A dilute three-dimensional Bose gas with three repulsive steps

Spinless bosons fill space, with ħ = mass = 1 and a pair potential v(r) that is 36 up to r = 0.5, 4 up to r = 0.7, 2.25 up to r = 1 and 0 beyond. We bound the ground-state energy per particle, e, in the thermodynamic limit, at the densities n = 0.0001, n = 10⁻⁸, n = 10⁻¹² and n = 5×10⁻¹⁴.

Bounds on e are rounded outwards (lower ones down, upper ones up), and the gaps between them come from the printed numbers. Each k² is rounded down.

Solve ∇²f = vf outwards, with sinh(κr)/r and cosh(κr)/r, κ = √v: κ = 6 gives f′/f = 4.030 at r = 0.5, κ = 2 gives f′/f = 1.736 at r = 0.7 and κ = 1.5 gives f′/f = 1.00913 at r = 1. Matching 1 − a/r gives the scattering length a = 1.00913/2.00913 = 0.50227. Energies marked * are in units of the dilute limit, 2πna. The mean field would give e* ≤ 4.547.

Dyson's lemma. If −∇²f + vf = k²f has f > 0 and f′ ≥ 0 up to R, then integrating along rays in the other particles' Voronoi cells gives H ≥ k²X/2, where X counts the particles with a neighbour within R. The others form a packing, so their share is at most √2/(nR³) (Hales), and e ≥ k²(1 − share)/2.

From above, take such an f with f′(b) just above 0, scaled to 1 from b on. Its product over pairs has e = (n/2)∫g(v − ½∇²ln f) (Jackson–Feenberg). The bracket is nonnegative, and as f ≤ 1 the pair distribution obeys g ≤ f²/(1 − h)², with h = n∫(1 − f²). So e ≤ e₂/(1 − h)², where e₂ = (n/2)∫(f′² + vf²).

Quantity | n = 0.0001 | n = 10⁻⁸ | n = 10⁻¹² | n = 5×10⁻¹⁴
na³ | 0.0000127 | 1.27×10⁻⁹ | 1.27×10⁻¹³ | 6.34×10⁻¹⁵
R | 30 | 640 | 15000 | 41000
k² | 0.0000575 | 5.75×10⁻⁹ | 4.46×10⁻¹³ | 2.18×10⁻¹⁴
packed share | 0.524 | 0.539 | 0.419 | 0.410
e* ≥ | 0.0433 | 0.0419 | 0.0410 | 0.0407
b | 10 | 200 | 5000 | 15000
h | 0.0130 | 0.000506 | 0.0000317 | 0.0000142
e₂* | 1.0635 | 1.0030 | 1.0001 | 1.0000
e* ≤ | 1.0917 | 1.0041 | 1.0002 | 1.0001

Cells (Lieb–Yngvason). In Neumann cells of side ℓ, keep a share η of the kinetic energy, with gap Δ = ηπ²/(2ℓ²), and turn the rest into UX, with U = (1 − η)k²/2. In the constant state |0⟩ of p particles, let q be the chance that a pair is within R, and q₀ ≤ 1 its value without walls. Then ⟨X⟩ ≥ x = p(q/q₀)(1 − (1 − q₀)^(p−1)), and counting pairs gives ⟨X²⟩/⟨X⟩ ≤ w = min(p, p(p − 1)q[2 + (p − 2)(4q₀ + (p − 3)q)]/x). Since X ≥ X|0⟩⟨0|X/⟨X⟩, the cell's energy Eₚ is at least the smaller root of E² − (Δ + Uw)E + ΔUx, and E₁ = 0. If Eₚ ≥ μp − c up to a p at which Eₚ ≥ μp, superadditivity extends that to all p, and e ≥ μ − c/(nℓ³). The tables show a few p, and their x, w and Eₚ* use unrounded inputs.

n = 0.0001: ℓ = 28, R = 12, k² = 0.000941 and η = 0.31 give Δ* = 6.18, U* = 1.03 and q = 0.1929. Take μ* = 0.3055.
p | 2 | 4 | 6
x | 0.3857 | 1.635 | 3.035
w | 2.000 | 4.000 | 6.000
Eₚ* | 0.3093 | 1.135 | 1.835
Eₚ* − μ*p | −0.3017 | −0.087 | 0.002
The worst of all p ≤ 6 is p = 1, so e* ≥ 0.3055 − 0.3055/2.1952, which certifies 0.166.

n = 10⁻⁸: ℓ = 880, R = 150, k² = 4.49×10⁻⁷ and η = 0.24 give Δ* = 48.5, U* = 5.41 and q = 0.01699. Take μ* = 0.7922.
p | 2 | 3 | 7 | 13 | 19
x | 0.03399 | 0.1009 | 0.6777 | 2.368 | 4.892
w | 2.000 | 2.105 | 2.901 | 5.352 | 9.543
Eₚ* | 0.1506 | 0.4451 | 2.899 | 9.083 | 15.08
Eₚ* − μ*p | −1.4338 | −1.9315 | −2.6464 | −1.2156 | 0.0282
The worst of all p ≤ 19 is p = 7, so e* ≥ 0.7922 − 2.6464/6.81472, which certifies 0.403.

n = 10⁻¹²: ℓ = 27000, R = 2800, k² = 6.86×10⁻¹¹ and η = 0.11 give Δ* = 236, U* = 9.67 and q = 0.004146. Take μ* = 1.283.
p | 2 | 9 | 19 | 41 | 63
x | 0.008291 | 0.2936 | 1.363 | 6.215 | 14.09
w | 2.000 | 2.343 | 3.584 | 9.707 | 21.05
Eₚ* | 0.07415 | 2.618 | 12.03 | 50.84 | 92.69
Eₚ* − μ*p | −2.49185 | −8.929 | −12.347 | −1.763 | 11.861
The worst of all p ≤ 63 is p = 19, so e* ≥ 1.283 − 12.347/19.683, which certifies 0.655.

n = 5×10⁻¹⁴: ℓ = 85000, R = 7100, k² = 4.21×10⁻¹² and η = 0.081 give Δ* = 351, U* = 12.3 and q = 0.002218. Take μ* = 1.407.
p | 2 | 15 | 30 | 64 | 97
x | 0.004437 | 0.4585 | 1.865 | 8.300 | 18.43
w | 2.000 | 2.512 | 4.087 | 11.85 | 25.48
Eₚ* | 0.05084 | 5.239 | 21.12 | 87.32 | 156.4
Eₚ* − μ*p | −2.76316 | −15.866 | −21.09 | −2.728 | 19.921
The worst of all p ≤ 97 is p = 30, so e* ≥ 1.407 − 21.09/30.70625, which certifies 0.720.

Result | n = 0.0001 | n = 10⁻⁸ | n = 10⁻¹² | n = 5×10⁻¹⁴
e* ≥, cells reoptimized for Temple's Ux(Δ − Uw)/(Δ − Ux) | 0.144 | 0.376 | 0.648 | 0.715
best gap/upper bound | 85% | 60% | 35% | 28%